Raising a lower bound with cutting planes, one fixed square at a time: one N–N π bond of cis-diazene with its N3–H4 bond stretched to 2.50 Å

cis-diazene (H₂N₂, SMILES [H]/N=N\[H], with its heavy atoms numbered from the left), with its N3–H4 bond stretched from 1.04 to 2.50 Å. Bond lengths in Å: N2–N3 1.20. We keep 2 electrons in 2 localized RHF/6-31G* orbitals, and freeze the other 14. Filled in the mean field: 1 = π(N2–N3). Empty: 2 = π*(N2–N3).

Let a_p and b_p remove an up and a down electron from orbital p, and E_pq = a_p†a_q + b_p†b_q. Then H = Σ h_pq E_pq + ½ Σ (pq|rs) (E_pq E_rs − δ_qr E_ps) is defined by these rounded integrals, with h_pq = h_qp and (pq|rs) = (qp|rs) = (rs|pq). Any others are set to zero. That can drop small repulsion integrals, apart from their mean field, which we add to h. With that and the rounding, this H is only a model of the active space. Energies are in millihartree.
h11 = −1142, h22 = −792, h12 = −11
(11|11) = 547, (11|22) = 552, (22|22) = 590
(12|12) = 174
(11|12) = 11, (22|12) = −15

E₀ is the lowest energy of this finite-basis H for 2 electrons with total spin 0. ⟨H⟩ is linear in the moments γ_pq = ⟨E_pq⟩ and Γ(pq|rs) = ⟨E_pq E_rs⟩ − δ_qr γ_ps, the spin-free one- and two-electron reduced density matrices (RDMs). As H is real, we can take the state to be real, with γ_pq = γ_qp and Γ(pq|rs) = Γ(rs|pq) = Γ(qp|sr). Minimizing ⟨H⟩ over all values of the moments that meet a chosen set of necessary conditions is a semidefinite program, and gives a lower bound (the variational 2-RDM method, or bootstrap).

Our operators are the excitations E_pq, the triplet excitations M_pq = √6 b_p†a_q, the singlet pairs S_pq = b_q a_p + b_p a_q, the triplet pairs T_pq = √6 a_q a_p, the hole pairs S† and T†, and c_p = √2 a_p and c†. The square roots only clear fractions. Averaging a state over all directions of its spin leaves γ and Γ unchanged, so we always do so, for trial states too. Then γ and Γ determine the averages of our operators' products. Normal ordering gives
⟨E_pq†E_rs⟩ = δ_pr γ_qs + Γ(qp|rs)
⟨M_pq†M_rs⟩ = 3δ_pr γ_qs − Γ(qp|rs) − 2Γ(qs|rp)
⟨S_pq†S_rs⟩ = Γ(pr|qs) + Γ(ps|qr)
For holes, add 2δ_pq w_rs + 2δ_rs w_pq − δ_ps w_rq − δ_rq w_ps to each Γ(pq|rs), where w = δ − γ.

The N-representability conditions that we impose are:
- Sum rules, two for the number of electrons and one for the total spin: R = Σ γ_pp − 2, R_pq = Σ_r Γ(pq|rr) − γ_pq and V_pq = Σ_r Γ(pr|rq) − γ_pq are zero.
- Box bounds: 0 ≤ γ_pp ≤ 2, 0 ≤ Γ(pp|qq) ≤ 4, and any other γ is within ±1 and Γ within ±2.
- ⟨A†A⟩ ≥ 0 for each single operator A above.
- The square O†O has ⟨O†O⟩ ≥ 0 for every real combination O of the operators in a chosen basis, so that their moment matrix ⟨A†B⟩ is positive semidefinite. It has a block for each type of operator, and the constant 1 counts as type E. Complete blocks give the P (S, T), Q (S†, T†) and G (E, M) conditions. With only two electrons, P alone would already be exact.

This H is small enough to diagonalize, so we do that first. To make a trial state, we take the main kets of the exact lowest state, and optimize and round their amplitudes. This trial state, which we don't normalize, gives an upper bound. In its kets, pq creates the singlet pair a_p†b_q† + a_q†b_p†, and pp creates a_p†b_p†.
ψ = 50|11⟩ − 11|22⟩
Its energy is U ≈ −1775.725, and its correlation energy, counted from its first ket, is 39. The orbitals hold 1.91 and 0.09 electrons. By the gap we mean U minus the lower bound, and by a gain or loss a rise or fall of the lower bound. We also solve with complete blocks beforehand, and use that bound and E₀ to judge our progress and decide when to stop.

We start with an empty basis. The bound is then −2189.

Instead of enlarging the basis, we now add cutting planes: single conditions ⟨O†O⟩ ≥ 0, in which O has up to 5 terms with fixed coefficients. The problem is then a linear program. The most violated cut on a few operators is the lowest eigenvector of their moment matrix at the minimizer. We also try 1 − θ times that matrix plus θ times the trial state's, which favours an O that nearly annihilates ψ. The eigenvectors are scaled and rounded to integers.

If the square averages to −v at the minimizer and to s in ψ, then moving the minimizer a fraction v/(v + s) of the way to ψ satisfies the cut. So its gain has the ceiling gap × v/(v + s). At each step we search all the operators, in the basis or not, for small sets that give a violated cut, and shortlist up to ten by cheap estimates that use ψ. We make their cuts for θ = 0, 0.5, 0.8 and 0.95, and discard any that the minimizer satisfies. We try the rest by solving again, and keep the best. Those that we show or work through are picked afterwards: the winner, and a random sample that favours cuts from the same set. Choices are made before rounding, and ties or very near ties are broken arbitrarily. Gains, losses and computed bounds follow from the rounded gaps, so a very small gain or loss shows as zero. Moments, matrix entries, weights and other diagnostics are each rounded from unrounded values, so they can disagree in the last digits, or show as zero when small. Numbers are computed in floating point unless they are called proved. Proved bounds are rounded outwards, and the windows between them come from the printed numbers, as do percentages. By the minimizer we mean the optimal moments, taken near their analytic centre if they aren't unique.

The dual solution is a certificate: it writes ⟨H⟩ as the bound plus nonnegative terms, such as weighted squares. A term's slack is its value in ψ, so the slacks add up to the gap and show where the bound, or ψ, falls short. In a tight certificate, an operator's square can therefore have a large weight only if the operator nearly annihilates ψ. A certificate's split into squares isn't unique, so squares that we quote in different places can come from different splits.

Step 1. The gap is 413. We try 17 cuts, and show 6.
Terms with most slack, taking at most one from each block: 174(2 + Γ(12|12)) has 275; 52(2 − Γ(12|22)) has 104.
The minimizer has Γ(12|12) = −2 (−0.42 in ψ; coefficient 174 in ⟨H⟩, counting every term with this moment). For A = E12 and B = E21,
⟨A†A⟩ = γ22 + Γ(12|21) = 0
⟨A†B⟩ = Γ(12|12) = −2, ⟨B†B⟩ = γ11 + Γ(12|21) = 2
In ψ, these entries are 0.092; −0.42, 1.91.
θ | O | ⟨O†O⟩ | in ψ | ceiling | gain
0 | 2A + B | −6.0 | 0.60 | 375 | 261
0.8 | 3A + B | −10 | 0.2 | 405 | 290
0.95 | 4A + B | −14 | <0.1 | 413 | 231
0.8 | M11 − M12 | −12 | 0.3 | 403 | 104
0.95 | 4 M12 − M21 | −42 | 0.1 | 412 | 304
0.8 | 3 S11† + S22† | −20 | 0.4 | 405 | 290
We keep the square of 4 M12 − M21. To see why M12 and M21 go together, note that M12|22⟩ = −M21|11⟩. These kets have amplitudes −11 and 50 in ψ, so they cancel in M12 − 0.22 M21. Its square averages to 0 in ψ, against 0.28 for M12 alone.

Step 2. The gap is 108.8. We try 11 cuts, and show 6.
The minimizer has Γ(11|12) = −1.46 (0.00 in ψ; coefficient 22 in ⟨H⟩) and γ12 = 0.54 (0.00 in ψ; coefficient −22 in ⟨H⟩). For A = M11 and B = M12,
⟨A†A⟩ = 3γ11 − 3Γ(11|11) = 0
⟨A†B⟩ = 3γ12 − 3Γ(11|12) = 6, ⟨B†B⟩ = 3γ22 − 2Γ(11|22) − Γ(12|21) = 0
In ψ, these entries are 0; 0, 0.28.
θ | O | ⟨O†O⟩ | in ψ | ceiling | gain
0 | A − B | −12 | 0.3 | 106 | 104.0
0.95 | 2A − B | −24 | 0.3 | 107 | 104.0
0 | 2 E22 − E12 − E21 | −17 | 1.9 | 98 | 68.3
0.8 | E12 − E22 | −4.0 | 0.28 | 102 | 73.5
0 | M11 − M12 − M22 | −24 | 0.3 | 107 | 104.0
0 | S12 − S22 | −8.0 | 0.18 | 106 | 104.0
We keep the square of M11 − M12.

Step 3. The gap is 4.78. We try 16 cuts, and show 7.
The minimizer has γ22 = 0 (0.09 in ψ). For A = E12 and B = E21,
⟨A†A⟩ = γ22 + Γ(12|21) = 0
⟨A†B⟩ = Γ(12|12) = −0.250, ⟨B†B⟩ = γ11 + Γ(12|21) = 2
In ψ, these entries are 0.09233; −0.4197, 1.908.
θ | O | ⟨O†O⟩ | in ψ | ceiling | gain
0 | 7A + B | −1.5 | 0.56 | 3.5 | 1.33
0.5 | 6A + B | −1.0 | 0.20 | 4.0 | 1.54
0.8 | 5A + B | −0.50 | 0.019 | 4.6 | 1.84
0.95 | 14A + 3B | −3.0 | 0.01 | 4.8 | 1.96
0.5 | 6 M12 − M21 | −3.0 | 0.59 | 4.0 | 1.54
0.95 | 14 S22 + 3 S11 | −6.0 | 0.02 | 4.8 | 1.96
0.95 | 14 S11† + 3 S22† | −6.0 | 0.02 | 4.8 | 1.96
We keep the square of 14 E12 + 3 E21. Note that E12|22⟩ = E21|11⟩. These kets have amplitudes −11 and 50 in ψ, so they cancel in E12 + 0.22 E21. Its square averages to 0 in ψ, against 0.092 for E12 alone.

Step 4. The gap is 2.818. We try 23 cuts, and show 7.
Terms with most slack: the square of M11 − M12 with weight 8.7 has 2.4.
The minimizer has Γ(11|12) = −0.04 (0.00 in ψ; coefficient 22 in ⟨H⟩). For A = M11 and B = M12,
⟨A†A⟩ = 3γ11 − 3Γ(11|11) = 0
⟨A†B⟩ = 3γ12 − 3Γ(11|12) = 0.1525, ⟨B†B⟩ = 3γ22 − 2Γ(11|22) − Γ(12|21) = 0.305
In ψ, these entries are 0; 0, 0.28.
θ | O | ⟨O†O⟩ | in ψ | ceiling | gain
0 | 2A − B | −0.31 | 0.28 | 1.48 | 1.322
0.5 | 4A − B | −0.92 | 0.28 | 2.16 | 1.565
0.8 | 7A − B | −1.8 | 0.28 | 2.44 | 1.342
0.95 | 26A − B | −7.6 | 0.28 | 2.72 | 0.704
0 | 2 M22 + M12 | −0.31 | 0.28 | 1.48 | 1.322
0 | 2 S12 − S22 | −0.20 | 0.18 | 1.48 | 1.322
0.5 | 4 S12† + S11† | −0.61 | 0.18 | 2.18 | 1.565
We keep the square of 4 M11 − M12.

Step 5. The gap is 1.253. We try 17 cuts, and show 7.
Terms with most slack: the square of M11 − M12 with weight 1.8 has 0.51; the square of M11 − 0.25 M12 with weight 27 has 0.47; the square of M12 − 0.25 M21 with weight 50 has 0.26.
The minimizer has γ22 = 0.03 (0.09 in ψ). For A = M12 and B = M21,
⟨A†A⟩ = 3γ22 − 2Γ(11|22) − Γ(12|21) = 0.068
⟨A†B⟩ = −3Γ(12|12) = 0.873, ⟨B†B⟩ = 3γ11 − 2Γ(11|22) − Γ(12|21) = 5.90
In ψ, these entries are 0.277; 1.259, 5.723.
θ | O | ⟨O†O⟩ | in ψ | ceiling | gain
0 | 6A − B | −2.1 | 0.59 | 0.98 | 0.303
0.5 | 5A − B | −1.1 | 0.06 | 1.19 | 0.384
0.95 | 14A − 3B | −6.9 | 0.04 | 1.25 | 0.418
0 | 7 E12 + E21 | −0.44 | 0.56 | 0.55 | 0.159
0 | 6 S22 + S11 | −1.4 | 0.39 | 0.98 | 0.303
0 | 2 S12† + S11† | −0.023 | 0.18 | 0.142 | 0.076
0 | 6 S11† + S22† | −1.4 | 0.39 | 0.98 | 0.303
We keep the square of 14 M12 − 3 M21.

Step 6. The gap is 0.835. We try 21 cuts, and show 7.
Terms with most slack: the square of M11 − 0.25 M12 with weight 35 has 0.60; the square of M12 − 0.25 M21 with weight 42 has 0.22.
The minimizer has Γ(12|12) = −0.441 (−0.420 in ψ; coefficient 174 in ⟨H⟩) and Γ(11|11) = 1.898 (1.908 in ψ). For A = S11† and B = S22†,
⟨A†A⟩ = 4 − 4γ11 + 2Γ(11|11) = 0.20339
⟨A†B⟩ = 2Γ(12|12) = −0.88136, ⟨B†B⟩ = 4 − 4γ22 + 2Γ(22|22) = 3.7966
In ψ, these entries are 0.184662; −0.83937, 3.8153.
θ | O | ⟨O†O⟩ | in ψ | ceiling | gain
0 | 13A + 3B | −0.20 | 0.075 | 0.61 | 0.167
0.5 | 22A + 5B | −0.54 | 0.10 | 0.70 | 0.197
0.8 | 9A + 2B | −0.068 | 0.0015 | 0.82 | 0.138
0.95 | 40A + 9B | −1.6 | 0.15 | 0.76 | 0.187
0 | 4 M12 − 3 M11 + 3 M22 − M21 | −1.5 | 0.08 | 0.79 | 0.000
0.5 | 12 M22 + M12 | −0.61 | 0.28 | 0.57 | 0.441
0.8 | 9 S22 + 2 S11 | −0.068 | 0.0015 | 0.82 | 0.138
We keep the square of 12 M22 + M12.

Step 7. The gap is 0.394. We try 19 cuts, and show 7.
The minimizer has Γ(12|12) = −0.441 (−0.420 in ψ; coefficient 174 in ⟨H⟩). For A = M12 and B = M21,
⟨A†A⟩ = 3γ22 − 2Γ(11|22) − Γ(12|21) = 0.305085
⟨A†B⟩ = −3Γ(12|12) = 1.322034, ⟨B†B⟩ = 3γ11 − 2Γ(11|22) − Γ(12|21) = 5.6949
In ψ, these entries are 0.276994; 1.25906, 5.723.
θ | O | ⟨O†O⟩ | in ψ | ceiling | gain
0 | 13A − 3B | −0.31 | 0.11 | 0.291 | 0.134
0.5 | 22A − 5B | −0.81 | 0.15 | 0.33 | 0.159
0.8 | 9A − 2B | −0.10 | 0.002 | 0.39 | 0.154
0.95 | 40A − 9B | −2.4 | 0.23 | 0.36 | 0.175
0.8 | 9 E12 + 2 E21 | −0.034 | 0.0008 | 0.38 | 0.051
0.5 | 35 M11 − M12 | −0.58 | 0.28 | 0.266 | 0.062
0.95 | 9 M12 − 6 M11 + 6 M22 − 2 M21 | −2.4 | <0.01 | 0.39 | 0.000
We keep the square of 40 M12 − 9 M21.

Step 8. The gap is 0.219. We try 11 cuts, and show 6.
Terms with most slack: the square of M22 + 0.08 M12 with weight 104 has 0.20.
The minimizer has Γ(11|12) = −0.0031 (0.0000 in ψ; coefficient 22 in ⟨H⟩). For A = M11 and B = M12,
⟨A†A⟩ = 3γ11 − 3Γ(11|11) = 0
⟨A†B⟩ = 3γ12 − 3Γ(11|12) = 0.0115, ⟨B†B⟩ = 3γ22 − 2Γ(11|22) − Γ(12|21) = 0.28
In ψ, these entries are 0; 0, 0.28.
θ | O | ⟨O†O⟩ | in ψ | ceiling | gain
0 | 20A − B | −0.18 | 0.28 | 0.086 | 0.079
0.5 | 36A − B | −0.55 | 0.28 | 0.145 | 0.054
0 | 32 M12 − 7 M21 | −0.16 | 0.009 | 0.207 | 0.004
0 | 20 M22 + M12 | −0.18 | 0.28 | 0.086 | 0.079
0.5 | 36 S12 − S22 | −0.37 | 0.18 | 0.147 | 0.054
0.5 | 36 S12† + S11† | −0.37 | 0.18 | 0.147 | 0.054
We keep the square of 20 M11 − M12.

With 8 cuts, the bound is −1775.865 and the gap is 0.140. We stop here, because the gap meets our target of 0.203. We did try 6 more cuts, which would have gained up to 0.007, but we leave them out. These are the cuts' weights in the final certificate, and what each is now worth:
step | gain when added | weight now | loss if removed now
1 | 304 | 0 | 0.000
2 | 104.0 | 0 | 0.000
3 | 1.96 | 0.018 | 0.000
4 | 1.565 | 0 | 0.000
5 | 0.418 | 0.10 | 0.026
6 | 0.441 | 0 | 0.000
7 | 0.175 | 0.068 | 0.166
8 | 0.079 | 0.43 | 0.079
Putting the cuts' terms into the basis instead (6 more operators), so that the solver can choose the coefficients, leaves a gap of 0.118.

Completing every block, which gives all of P, Q and G, would leave a gap of 0.118. Adding the T1 and T2 conditions as well, ⟨O†O + OO†⟩ ≥ 0 for every cubic O, would leave 0.118.

For a proof in whole numbers, we take the conditions that we chose, and leave out operators or split blocks wherever that loses little. We then search for whole numbers near their sum-of-squares certificate for 1000⟨H⟩, by lattice reduction and simulated annealing, having found nothing good enough for 2⟨H⟩, 4⟨H⟩, 10⟨H⟩, 20⟨H⟩, 40⟨H⟩, 100⟨H⟩ or 400⟨H⟩.

Single squares, with |O|² = O†O: 99|14 M12 − 3 M21|² + 69|40 M12 − 9 M21|² + 433|20 M11 − M12|²
Sum rules: −887859 R + 482383 R11 − 29960 R12 + 294929 R22 + 310717 V11
Subtract the averages of all these from 1000⟨H⟩. For example, these coefficients of 1000⟨H⟩ split as follows:
γ12: −22000 = −51960 (single squares) + 29960 (sum rules)
Γ(11|12): 22000 = 51960 (single squares) − 29960 (sum rules)
Γ(12|12): 174000 = 173988 (single squares) + 12 (remainder)
Γ(12|21): 174000 = −136717 (single squares) + 310717 (sum rules)
Γ(12|22): −30000 = −29960 (sum rules) − 40 (remainder)
The remainder is −1775718 − 81γ11 + 77γ22 + 48122Γ(11|22) + 12Γ(12|12) − 40Γ(12|22) + 71Γ(22|22), which by the box bounds is at least −1775984.
So E₀ ≥ −1775984/1000. The computed bound was −1775.865, so this shorter proof gives up 0.119.

With the trial state, we have proved −1775.984 ≤ E₀ ≤ −1775.724, a window of 0.260, or 0.67% of ψ's correlation energy. Our earlier diagonalization gave E₀ ≈ −1775.842, so the lower bound is off by 0.142 and the upper by 0.118.